Temple's bound with a proved gap for a C₇H₅ radical with two squares in the Hubbard model

The molecule is C₇H₅, with the SMILES [CH2]C1=C2C=CC2=C1. Its seven carbons, numbered in that order, have one π orbital each, and the eight bonds are 1–2–…–7, 2–7 and 3–6. The Hamiltonian is H = −t Σ hᵢⱼ + U Σ nᵢ↑nᵢ↓, where hᵢⱼ = Σσ (c†ᵢσ cⱼσ + h.c.) hops along a bond. Here t = 1 and U = 1, so energies are in units of t.

With seven π electrons and total spin 1/2, this finite lattice model has 784 multiplets, with energies E₀ ≤ E₁ ≤ …. We bound E₀ from both sides, using only products of the Hamiltonian with vectors.

Bounds are rounded outwards: lower ones (including Temple's ρ) down, and upper ones (the mean energies) up. Differences and percentages come from the printed numbers.

Temple's inequality says that a state with mean energy m and variance σ² gives E₀ ≥ m − σ²/(ρ − m), provided that m < ρ ≤ E₁. It follows from ⟨(H − E₀)(H − ρ)⟩ ≥ 0. A Ritz value for E₁ is an upper bound, so it can't serve as ρ. But the repulsion is positive, so no level Eⱼ falls as U grows, and at U = 0 all are known. The Hückel levels are ±2.4737, ±1.2523, ±0.5591 and 0. Listing their occupations from the lowest up, the free doublets begin:

level | occupations | energy
E₀ | 2221 | −8.5702
E₁–E₂ | 22201, 2212 | −8.0111
E₃–E₄ | 22111 | −7.4520
E₅–E₆ | 222001, 2122 | −7.3179
E₇–E₈ | 22102, 22021 | −6.8929
E₉–E₁₂ | 221101, 21211 | −6.7588
E₁₃ | 22012 | −6.3338
E₁₄–E₁₉ | 221011, 220201, 21202, … | −6.1997
E₂₀–E₂₁ | 2220001, 1222 | −6.0965
E₂₂–E₂₃ | 212101 | −6.0656
E₂₄–E₂₇ | 220111, 21112 | −5.6406

The free E₁ gives ρ = −8.012, but at U = 1 the best trial state has m = −7.0424988, which is above it. So start from E₂₄ ≥ −5.641 and raise U in steps, with the start and the steps planned from the numerical low spectrum up to the final U. Eⱼ ≥ x means that at most j levels lie below x, so finding i of them in a window under x leaves at most j − i below the window, there and at all larger U. Residuals verify each value to 10⁻⁴ (0.02 s in all, without the planning).

U | known | eigenvalues found below that | conclusion
0.2 | E₂₄ ≥ −5.641 | −5.6891, −5.7144, −5.7205, −5.7430, −5.7752, −5.8135, −5.8303, −5.8426, −5.8559, −5.8844, −6.0076 | E₁₃ ≥ −6.008
0.35 | E₁₃ ≥ −6.008 | −6.0954, −6.1343, −6.1620, −6.2121, −6.2556, −6.3176 | E₇ ≥ −6.318
0.5 | E₇ ≥ −6.318 | −6.3929, −6.5426, −6.5426 | E₄ ≥ −6.543
0.6 | E₄ ≥ −6.543 | −6.5633 | E₃ ≥ −6.564
0.8 | E₃ ≥ −6.564 | −6.5749, −6.7234 | E₁ ≥ −6.724

So ρ = −6.724 is valid at U = 1, whereas such a chain from E₁₃ or E₁₄ is estimated to end near −7.03 or −6.95. The trial states are Lanczos vectors grown from the free ground doublet, which has Σ⟨nᵢ↑nᵢ↓⟩ = 3×0.2222 + 4×0.2500 = 1.6666, and so m ≈ −8.5702 + 1×1.6666. The tridiagonal matrix begins with −6.90, −1.83, −0.60, 1.19, 2.36 on its diagonal and 0.76, 2.27, 3.20, 3.66 beside it. Lehmann's bound is Temple's for the vector of the same Krylov space that makes it highest. Widths are shares of the 0.139 that m gains in all.

Lanczos steps | m ≥ E₀ | σ² | ρ − m | Temple | width | Lehmann | width
0 | −6.9035 | 0.5737 | 0.1795 | −10.1 | 2300% | −10.1 | 2300%
1 | −7.014 | 0.107 | 0.290 | −7.39 | 271% | −7.33 | 227%
2 | −7.033 | 0.0363 | 0.309 | −7.16 | 91% | −7.117 | 60%
3 | −7.0394 | 0.0119 | 0.3154 | −7.078 | 28% | −7.065 | 18%
4 | −7.0410 | 0.00433 | 0.3170 | −7.055 | 10% | −7.0497 | 6.3%
6 | −7.04216 | 0.00127 | 0.31816 | −7.0462 | 2.9% | −7.0441 | 1.4%
8 | −7.04245 | 0.000201 | 0.31845 | −7.04309 | 0.46% | −7.04281 | 0.26%
10 | −7.0424988 | 0.0000173 | 0.3184988 | −7.042554 | 0.040% | −7.042535 | 0.026%

Taking E₀ ≈ −7.0424988, after one step the upper bound is off by 0.028 and Temple's by 0.35. The inequality allows the admixed states to sit at ρ, 0.318 above E₀, while their typical excitation energy σ²/(m − E₀) is 0.107/0.028 ≈ 3.8. The numerical E₁ ≈ −6.432 in place of ρ would narrow Temple's last bracket by a factor of 1.92. Temple's last bound is −7.042554, and Lehmann's best gives −7.042535 ≤ E₀ ≤ −7.0424988. This doublet is nondegenerate, with the next at least 0.3184988 higher.